A ladder of bounds on the lowest ¹A₁, ³A₁ and ³B₂ levels of two electrons on charges 1/2, 3/2 and 1/2 (isosceles triangle with apex angle 90°, R = 1.5 bohr)

Two electrons move in the continuum around fixed point charges: X(1) and X(3) are each a distance R from X(2), at an angle of 90°, where R = 1.5. In atomic units Ĥ = h₁ + h₂ + 1/r₁₂, with h = −∇²/2 − (1/2)/r_X(1) − (3/2)/r_X(2) − (1/2)/r_X(3). Energies omit the Coulomb energy among the centres, 2·(3/4)/1.5 + (1/4)/2.121 ≈ 1.118. The point group is C2v, with X(1) at (0, 1.06, −0.64), X(2) at (0, 0, 0.42) and X(3) at (0, −1.06, −0.64). In each of the sectors ¹A₁ (totally symmetric), ³A₁ and ³B₂ (transforming like y), the levels are E₀ ≤ E₁ ≤ …, with each multiplet counted once. Enclose E₀.

Bounds are rounded outwards (lower ones and ρ down, upper ones up). Percentage gaps come from the printed numbers.

The simplest bound unites the centres. With the hydrogen-like g_A = −∇²/2 − 2.5/r_A, h = (1/5)g_X(1) + (3/5)g_X(2) + (1/5)g_X(3), so dropping the repulsion and filling each g's shells gives at least −6.25 for singlets (1s²) and −3.90625 for triplets (1s 2s). The states of h below −0.154 are counted by the eigenvalues above 1 of its Birman–Schwinger kernel. Expanding that in 1518 Sturmians, with a bound on the rest, shows that eigenvalue number 31 is at most 0.914, so there are only 30: 13×a₁ + 7×b₂ + 7×b₁ + 3×a₂. Gaussian orbitals |i⟩ approximate those, and 6×a₁ + 3×b₁ + 3×b₂ + a₂ more allow for correlation. Bounds on their residuals prove h ≥ Σ eᵢ|i⟩⟨i| − 0.154(1 − P), where P projects on all 43. These are the main ones used below, with their radius about the centre of charge, their mean inverse distance from each kind of centre (which shows where they sit) and their e:

orbital | √⟨r²⟩ | ⟨1/r_X(1)⟩ | ⟨1/r_X(2)⟩ | e
1a₁ | 1.13 | 0.70 | 1.52 | −1.7962
2a₁ | 2.26 | 0.60 | 0.63 | −0.7856
1b₂ | 2.29 | 0.63 | 0.55 | −0.7786
3a₁ | 3.4 | 0.34 | 0.47 | −0.5834
4a₁ | 4.6 | 0.30 | 0.29 | −0.3611
2b₂ | 4.4 | 0.30 | 0.29 | −0.3601
5a₁ | 5.2 | 0.26 | 0.27 | −0.3410
3b₂ | 5.5 | 0.26 | 0.25 | −0.3394
4b₂ | 8.8 | 0.17 | 0.16 | −0.2009

¹A₁ has 19·20/2 (a₁⊗a₁) + 10·11/2 (b₂⊗b₂) + 10·11/2 (b₁⊗b₁) + 4·5/2 (a₂⊗a₂) = 310 configurations. ³A₁ has 19·18/2 (a₁⊗a₁) + 10·9/2 (b₂⊗b₂) + 10·9/2 (b₁⊗b₁) + 4·3/2 (a₂⊗a₂) = 267 configurations. ³B₂ has 19·10 (a₁⊗b₂) + 10·4 (b₁⊗a₂) = 230 configurations. Without repulsion a configuration has its bare energy, the sum of its e. A state with an electron outside P is only known to lie above −1.7962 − 0.154 = −1.9502, a ceiling on every bound from these orbitals. Bazley's projection restores part of the repulsion: by Cauchy–Schwarz, 1/r₁₂ is at least the operator that is (Q r₁₂ Q)⁻¹ on a set Q of configurations and 0 elsewhere, so that replacement lowers every level.

Alone in Q, a configuration is lifted by 1/⟨r₁₂⟩, which is less than its true ⟨1/r₁₂⟩, while the others stay at their bare energies. The lowest few are:

sector | configuration | bare | ⟨r₁₂⟩ | bare + 1/⟨r₁₂⟩ | ⟨1/r₁₂⟩
¹A₁ | (1a₁)² | −1.7962 − 1.7962 = −3.5924 | 1.397 | −2.88 | 0.965
¹A₁ | 1a₁ 2a₁ | −1.7962 − 0.7856 = −2.5818 | 2.224 | −2.13 | 0.625
¹A₁ | 1a₁ 3a₁ | −1.7962 − 0.5834 = −2.3796 | 3.182 | −2.07 | 0.443
¹A₁ | 1a₁ 4a₁ | −1.7962 − 0.3611 = −2.1573 | 4.500 | −1.94 | 0.287
³A₁ | 1a₁ 2a₁ | −1.7962 − 0.7856 = −2.5818 | 2.539 | −2.19 | 0.463
³A₁ | 1a₁ 3a₁ | −1.7962 − 0.5834 = −2.3796 | 3.267 | −2.07 | 0.360
³A₁ | 1a₁ 4a₁ | −1.7962 − 0.3611 = −2.1573 | 4.518 | −1.94 | 0.269
³A₁ | 1a₁ 5a₁ | −1.7962 − 0.3410 = −2.1372 | 5.022 | −1.94 | 0.244
³B₂ | 1a₁ 1b₂ | −1.7962 − 0.7786 = −2.5748 | 2.519 | −2.18 | 0.467
³B₂ | 1a₁ 2b₂ | −1.7962 − 0.3601 = −2.1563 | 4.151 | −1.92 | 0.286
³B₂ | 1a₁ 3b₂ | −1.7962 − 0.3394 = −2.1356 | 5.304 | −1.95 | 0.234
³B₂ | 1a₁ 4b₂ | −1.7962 − 0.2009 = −1.9971 | 8.209 | −1.88 | 0.159

With Q made of all configurations of the lowest orbitals (18 s in all), each sector's first two levels are bounded as follows:

orbitals | size of Q in ¹A₁ | E₀ ≥ | E₁ ≥ | size of Q in ³A₁ | E₀ ≥ | E₁ ≥ | size of Q in ³B₂ | E₀ ≥ | E₁ ≥
1 | 1 | −2.8765 | −2.5818 | 0 | −2.5818 | −2.3796 | 0 | −2.5748 | −2.1563
2 | 3 | −2.8679 | −2.3796 | 1 | −2.3796 | −2.1880 | 0 | −2.5748 | −2.1563
3 | 4 | −2.8643 | −2.3796 | 1 | −2.3796 | −2.1880 | 2 | −2.1770 | −2.1563
4 | 5 | −2.8623 | −2.3796 | 1 | −2.3796 | −2.1880 | 2 | −2.1770 | −2.1563
6 | 12 | −2.8494 | −2.1372 | 6 | −2.1851 | −2.1372 | 4 | −2.1723 | −2.1563
9 | 20 | −2.8481 | −2.1351 | 11 | −2.1833 | −2.1351 | 11 | −2.1712 | −2.1356
13 | 34 | −2.8463 | −2.1160 | 21 | −2.1822 | −2.0810 | 21 | −2.1686 | −1.9971
30 | 153 | −2.8407 | −2.1142 | 123 | −2.1799 | −2.0670 | 112 | −2.1663 | ceiling
36 | 223 | −2.8269 | −2.1069 | 187 | −2.1735 | −2.0636 | 168 | −2.1602 | ceiling
43 | 310 | −2.7841 | −2.0937 | 267 | −2.1657 | −2.0595 | 230 | −2.1520 | ceiling

For a normalized ψ of K symmetrized correlated Gaussians, λ = ⟨Ĥ⟩ is an upper bound and r = (Ĥ − λ)ψ is the residual. If λ < ρ ≤ E₁, then (Ĥ − E₀)(Ĥ − ρ) ≥ 0, which gives Temple's E₀ ≥ λ − ‖r‖²/(ρ − λ). Even with half its kinetic energy, h is certified to stay above −3. So with T the electrons' kinetic energy and any s > 0, Ĥ + c ≥ (T + s)/2 for c = 6 + s/2. Dividing the product by Ĥ + c discounts the residual's short wavelengths, and gives the weighted bound E₀ ≥ λ − μ(ρ + c)/(ρ − λ) for a certified μ ≥ 2⟨r|(T + s)⁻¹|r⟩. Both norms are rounded up far enough to cover the rounding of λ.

¹A₁ has ρ = −2.094, s = 2 and c = 7:

K | λ | ‖r‖² | μ | Temple's bound | weighted bound | seconds
4 | −2.728 | 1.49 | 0.0465 | −5.08 | −3.088 | 0.2
8 | −2.7491 | 0.755 | 0.0119 | −3.91 | −2.8383 | 0.4
16 | −2.7536 | 0.434 | 0.00229 | −3.412 | −2.7707 | 0.9
32 | −2.75447 | 0.194 | 0.000316 | −3.049 | −2.75682 | 2.0
64 | −2.754589 | 0.0741 | 2.70×10⁻⁵ | −2.867 | −2.754790 | 5.6
128 | −2.7545994 | 0.0305 | 2.22×10⁻⁶ | −2.8008 | −2.7546159 | 17
256 | −2.75460019 | 0.0171 | 3.07×10⁻⁷ | −2.7805 | −2.75460247 | 81

In the last row ρ − λ = 0.66060019, so the weighted bound subtracts 3.07×10⁻⁷·4.906/0.66060019 ≤ 0.00000228.

³A₁ has ρ = −2.06, s = 2 and c = 7:

K | λ | ‖r‖² | μ | Temple's bound | weighted bound | seconds
4 | −2.124 | 1.16 | 0.0429 | −20.3 | −5.436 | 0.3
8 | −2.148 | 0.734 | 0.0232 | −10.49 | −3.451 | 0.5
16 | −2.1593 | 0.659 | 0.00590 | −8.80 | −2.4529 | 1.1
32 | −2.1621 | 0.265 | 0.00101 | −4.76 | −2.2110 | 3.0
64 | −2.16250 | 0.126 | 0.000127 | −3.40 | −2.16863 | 7.7
128 | −2.162552 | 0.0565 | 1.38×10⁻⁵ | −2.714 | −2.163217 | 22
256 | −2.162557 | 0.0258 | 2.56×10⁻⁶ | −2.415 | −2.162681 | 79

In the last row ρ − λ = 0.102557, so the weighted bound subtracts 2.56×10⁻⁶·4.94/0.102557 ≤ 0.000124.

³B₂ has ρ = −1.951, s = 2 and c = 7:

K | λ | ‖r‖² | μ | Temple's bound | weighted bound | seconds
4 | −2.127 | 0.997 | 0.0341 | −7.80 | −3.106 | 0.3
8 | −2.141 | 0.734 | 0.0135 | −6.01 | −2.500 | 0.6
16 | −2.1475 | 0.407 | 0.00282 | −4.22 | −2.2200 | 1.4
32 | −2.1486 | 0.160 | 0.000452 | −2.959 | −2.1602 | 3.3
64 | −2.14886 | 0.0575 | 5.15×10⁻⁵ | −2.440 | −2.15018 | 8.1
128 | −2.148880 | 0.0277 | 6.89×10⁻⁶ | −2.289 | −2.149056 | 24
256 | −2.1488832 | 0.0168 | 1.20×10⁻⁶ | −2.2338 | −2.1489139 | 87

In the last row ρ − λ = 0.1978832, so the weighted bound subtracts 1.20×10⁻⁶·5.049/0.1978832 ≤ 0.0000307.

Here are the lower bounds together. In brackets is each one's gap to the best upper bound, relative to the ionization energy (the ion's ground energy, from a separate trial function, less this level's upper bound: −1.796 + 2.754 = 0.958 for ¹A₁, −1.796 + 2.162 = 0.366 for ³A₁, −1.796 + 2.148 = 0.352 for ³B₂).

method | ¹A₁ | ³A₁ | ³B₂
united centres | −6.25 (365%) | −3.907 (477%) | −3.907 (499%)
bare | −3.5924 (87%) | −2.5818 (115%) | −2.5748 (121%)
Bazley, one configuration | −2.8765 (13%) | −2.3796 (59%) | −2.1779 (8.2%)
Bazley, 43 orbitals | −2.7841 (3.1%) | −2.1657 (0.86%) | −2.1520 (0.89%)
Temple | −2.7805 (2.7%) | −2.415 (69%) | −2.2338 (24%)
weighted | −2.75460247 (0.00024%) | −2.162681 (0.034%) | −2.1489139 (0.0087%)
E₀ ∈ | [−2.75460247, −2.75460019] | [−2.162681, −2.162557] | [−2.1489139, −2.1488832]

³A₁ − ¹A₁ is in [0.59191919, 0.59204547], and the first row whose bound on ³A₁ proves that order is "bare". ³B₂ − ¹A₁ is in [0.60568629, 0.60571927], and the first row whose bound on ³B₂ proves that order is "bare". Adding at least 1.117 for the centres puts ³A₁ above −1.046, at least 0.204 above separated centres with one 1s electron on a charge 3/2 and one 1s electron on a charge 1/2 (−9/8 − 1/8 = −1.25). The lowest triplet is ³A₁, as the same methods give ³B₂ ≥ −2.1489139, ³B₁ ≥ −2.0779 and at least −1.9502 in every other sector. The last trial functions have these means, which are not bounds (Σ runs over the electrons, and equivalent centres are averaged):

state | kinetic energy | r₁₂ | 1/r₁₂ | Σ1/r_X(1) | Σ1/r_X(2)
¹A₁ | 1.713 | 1.80 | 0.721 | 1.376 | 2.542
³A₁ | 1.604 | 3.21 | 0.369 | 1.171 | 1.977
³B₂ | 1.535 | 3.12 | 0.380 | 1.206 | 1.905